Coupled CH₃ tops in 3,4-dimethylthiophene

In 3,4-dimethylthiophene (SMILES Cc1cscc1C), top 1 is a CH₃ on C and top 2 a CH₃ on C. Let φᵢ be top i's angle from the potential's minimum, right-handed about the bond that points out to it. With pᵢ = −i∂/∂φᵢ, yᵢ = 1 − cos 3φᵢ and sᵢ = sin 3φᵢ, the model on the torus is, in cm⁻¹,

H = 5.4p₁² + 5.4p₂² + 0.12p₁p₂ + 192y₁ + 192y₂ + 29y₁y₂ − 21s₁s₂.

The potential was fitted to MP2/def2-TZVP energies of relaxed structures (rms error 4 cm⁻¹), and the kinetic terms come from the moments of inertia; the rounded numbers define H. Each pᵢ is conserved modulo 3. Let E(σ₁,σ₂) be the lowest level with pᵢ ≡ σᵢ, and bound E(0,0), E(1,0), E(1,1) and E(1,−1) well enough to order them. All claims are about this model, not about experiment.

Bounds, including derived ones and the separated tops' levels, are rounded outwards (lower ones down, upper ones up), unless marked ≈. The percentage comes from the printed numbers.

First separate the tops, using 0.12p₁p₂ ≥ −0.06(p₁² + p₂²), 29y₁y₂ ≥ 0 and −21s₁s₂ ≥ −10.5(s₁² + s₂²). Then H ≥ h₁ + h₂, with h₁ = 5.34p₁² + 192y₁ − 10.5s₁² and h₂ the same for top 2. Plane waves with a bounded tail give their two lowest levels from below: h₁ has 61.9 and 180.69 for σ = 0, and 61.913 and 180.268 for σ = ±1. The sum of the two tops' lowest levels bounds a sector's lowest level. The smaller sum with one top excited, β, bounds its next level.

sector | separable bound | β
(0,0) | 123.8 | 242.59
(1,0) | 123.813 | 242.168
(1,1) | 123.826 | 242.181
(1,−1) | 123.826 | 242.181

Against the upper bound E(0,0) ≤ 130.957735 found below, this is 7.16 too low (5.5% of E(0,0), in 300 ms), whereas the product state closest to the last Ritz vector below gives E(0,0) ≤ 131.12, 0.16 higher. Switching on one coupling at a time (uncertified), 0.12p₁p₂ moves the level by −0.0019 and leaves a slack of 0.69; 29y₁y₂ moves the level by 0.91 and leaves a slack of 0.91; −21s₁s₂ moves the level by −0.13 and leaves a slack of 5.6.

In waves with pᵢ = σᵢ + 3kᵢ, the diagonal is the kinetic energy plus 413, and the elements for a step in (p₁, p₂) are −110.5 for ±(3, 0), −110.5 for ±(0, 3), 12.5 for ±(3, 3) and 2 for ±(3, −3). Keep |kᵢ| ≤ M. The Ritz vector's mean and variance, evaluated exactly, go into Temple's inequality with β. In the table it first beats the separable bound at M = 2, where it is 132.479 − 809.02/(242.59 − 132.479) ≈ 125.13 for E(0,0). Differences between sectors are taken before the levels' bounds are rounded.

M | E(0,0) | E(1,0) − E(0,0) | E(1,1) − E(1,−1) | time
1 | [58, 160] | [−105, 104] | [−115, 115] | 6 ms
2 | [125.1, 132.5] | [−9, 8] | [−11, 11] | 10 ms
3 | [130.74, 130.99] | [−0.32, 0.28] | [−0.46, 0.46] | 20 ms
4 | [130.9550, 130.9580] | [0.0066, 0.0149] | [−0.008, 0.008] | 40 ms
5 | [130.957718, 130.957736] | [0.011613, 0.011664] | [−6×10⁻⁵, 6×10⁻⁵] | 50 ms
6 | [130.957734, 130.957735] | [0.011646, 0.011647] | [−0.7×10⁻⁷, 2.9×10⁻⁷] | 80 ms
7 | [130.957734, 130.957735] | [0.011646, 0.011647] | [1.1132×10⁻⁷, 1.1200×10⁻⁷] | 100 ms
8 | [130.957734, 130.957735] | [0.011646, 0.011647] | [1.1165×10⁻⁷, 1.1167×10⁻⁷] | 200 ms

The sign of E(1,0) − E(0,0) is fixed at M = 4 and the sign of E(1,1) − E(1,−1) is fixed at M = 7. The last row's bounds also put E(1,−1) − E(1,0) in [0.011647, 0.011648], so the order in 3,4-dimethylthiophene is E(0,0) < E(1,0) < E(1,−1) < E(1,1). The splitting E(1,0) − E(0,0) is 349.13 to 349.17 MHz. For independent tops the splittings would add; here the mean of E(1,±1) departs from that by an amount in [1.75×10⁻⁶, 1.76×10⁻⁶]. Alone, and uncertified, 0.12p₁p₂ would make E(1,1) − E(1,−1) equal to 5.2×10⁻⁷, and −21s₁s₂ to 2.2×10⁻⁹.

Gaps and ratios use the printed bounds unless stated. Intermediate decimals and uncertified values are each rounded from full precision. The conclusions use the row M = 8.